The equation of state of the Hubbard model on the two-leg ladder

Spin-½ electrons move on an infinite one-dimensional lattice with sites A and B in each cell. Each cell's bonds, with the far end's cell offset in brackets, are of two types:
  α (legs): A–A(1), B–B(1), with t = 1
  β (rungs): A–B, with t = 0.5
Each site has three bonds.

  H = −Σ_bonds t T_ij + Σ_sites U d_i,

with T_ij = Σ_σ (c†_iσ c_jσ + h.c.), n_i = n_i↑ + n_i↓ and d_i = n_i↑ n_i↓. Here U = 4. Let e(n) be the ground-state energy per site at n electrons per site. What do bounds on it prove about the chemical potential, the charge gap at n = 1 and phase separation?

Bounds are rounded outwards (lower ones down, upper ones up), and the lines' intercepts down; a tiny safety margin can shift even round values. Percentages come from the printed numbers.

Lower bounds come from Anderson's argument. In a symmetry-averaged state equivalent terms have equal means, so one cell of H − μ Σ n_i has the same mean as any cluster operator h with the same total coefficient for each type of term. That mean is at least the lowest level of h over all particle numbers. All sites are equivalent. The coefficients are optimized on the sites A0 A1 B1 A2, and then on A0 B0 A1 B1 A2 B2 A3 B3, there with T_ij and S_i·S_j allowed on further pairs (S_i the spin at i), in 4 s a point. Sites are named by position, so B1 is site B of cell 1. Upper bounds are from matrix-product states of bond dimension up to 56. The gap between the two is given relative to the energy that the upper bound gains over uncorrelated sites, filled at random so as to minimize just the on-site terms.

At n = 1, with sites numbered from 1 as listed, the coefficients on four sites, at μ = 2, round to
  h = −2(T_12 + T_24)/2 − 0.5 T_23 + 0.97(d_1 + d_4)/2 + 7.06 d_2 − 0.03 d_3 − 0.49(n_1 + n_4)/2 − 3.53 n_2 + 0.02 n_3.
With 0, 1, 2, … electrons the lowest levels are about 0.00, −4.11, −5.44, −5.593, −5.589, −5.585, −5.44, −4.11, 0.00. The proved minimum gives e ≥ [−5.5933 + 2 × 2]/2 ≥ −0.797. A separate certificate, not shown, has less rounded coefficients, and its own minimum over all particle numbers gives −0.795.

The table's other lower bounds, including all those on 8 sites, come from separate certificates that are not shown. Unless stated otherwise, what follows uses the better lower bound in each row. Each certificate holds at every density, as a line of slope μ below e(n).
n | lower bound, 4 sites | lower bound, 8 sites | upper bound | uncorrelated sites | gap | the better bound's line
1/6 | −0.417 | −0.406 | −0.387 | 0 | 4.9% | −0.034 − 2.236n
1/4 | −0.626 | −0.592 | −0.541 | 0 | 9.4% | −0.1 − 1.968n
1/2 | −1.085 | −0.873 | −0.801 | 0 | 9.0% | −0.483 − 0.78n
3/4 | −1.073 | −0.951 | −0.829 | 0 | 15% | −1.16 + 0.278n
1 | −0.795 | −0.693 | −0.597 | 0 | 16% | −2.802 + 2.109n
7/6 | −0.342 | −0.228 | −0.111 | 0.667 | 15% | −3.912 + 3.157n
5/4 | −0.073 | 0.049 | 0.171 | 1.000 | 15% | −4.319 + 3.494n
Exactly, e(0) = 0 and e(2) = 4.

Since e is convex, its slopes on either side of n lie between those of any chords to a lower and a higher density. The best chords give:
  n = 1/6: μ ≥ (−0.406 − 0)/(1/6) ≥ −2.44 and μ ≤ (−0.541 + 0.406)/(1/12) ≤ −1.62
  n = 1/4: μ ≥ (−0.592 − 0)/0.25 ≥ −2.37 and μ ≤ (−0.801 + 0.592)/0.25 ≤ −0.83
  n = 1/2: μ ≥ (−0.873 + 0.541)/0.25 ≥ −1.33 and μ ≤ (−0.829 + 0.873)/0.25 ≤ 0.18
  n = 3/4: μ ≥ (−0.951 + 0.801)/0.25 ≥ −0.60 and μ ≤ (−0.597 + 0.951)/0.25 ≤ 1.42
  n = 1: μ ≥ (−0.693 + 0.829)/0.25 ≥ 0.54 and μ ≤ (0.171 + 0.693)/0.25 ≤ 3.46
  n = 7/6: μ ≥ (−0.228 + 0.597)/(1/6) ≥ 2.21 and μ ≤ (0.171 + 0.228)/(1/12) ≤ 4.79
  n = 5/4: μ ≥ (0.049 + 0.597)/0.25 ≥ 2.58 and μ ≤ (4 − 0.049)/0.75 ≤ 5.27
The charge gap at n = 1, the jump of the slope, is at most 3.46 − 0.54 = 2.92. Chords cannot show that it is positive.

If two densities coexist, e is linear between them. That rules out these pairs, and any that enclose them:
  1/6 and 1/2: mixed with weights 3/4 and 1/4, they have energy at least −0.523, but e(1/4) ≤ −0.541;
  1/4 and 3/4: mixed with weights 1/2 and 1/2, they have energy at least −0.772, but e(1/2) ≤ −0.801;
  1/2 and 1: mixed with weights 1/2 and 1/2, they have energy at least −0.783, but e(3/4) ≤ −0.829;
  3/4 and 7/6: mixed with weights 2/5 and 3/5, they have energy at least −0.518, but e(1) ≤ −0.597;
  7/6 and 2: mixed with weights 9/10 and 1/10, they have energy at least 0.194, but e(5/4) ≤ 0.171.

At a given μ the density minimizes e − μn. A line a + sn and a trial value Φ of e − μn then require a + (s − μ)n ≤ Φ.
  At μ = −1 the state with n = 1/2 reaches −0.301, so n ≥ (−0.301 + 0.034)/(−2.236 + 1) ≥ 0.21 and n ≤ (−0.301 + 1.160)/(0.278 + 1) ≤ 0.68.
  At μ = 0 the state with n = 3/4 reaches −0.829, so n ≥ (−0.829 + 0.483)/(−0.78) ≥ 0.44 and n ≤ (−0.829 + 2.802)/2.109 ≤ 0.94.
  At μ = 1 the state with n = 1 reaches −1.597, so n ≥ (−1.597 + 0.483)/(−0.78 − 1) ≥ 0.62 and n ≤ (−1.597 + 3.912)/(3.157 − 1) ≤ 1.08.
  At μ = 2.5 the state with n = 1 reaches −3.097, so n ≥ (−3.097 + 1.160)/(0.278 − 2.5) ≥ 0.87 and n ≤ (−3.097 + 4.319)/(3.494 − 2.5) ≤ 1.23.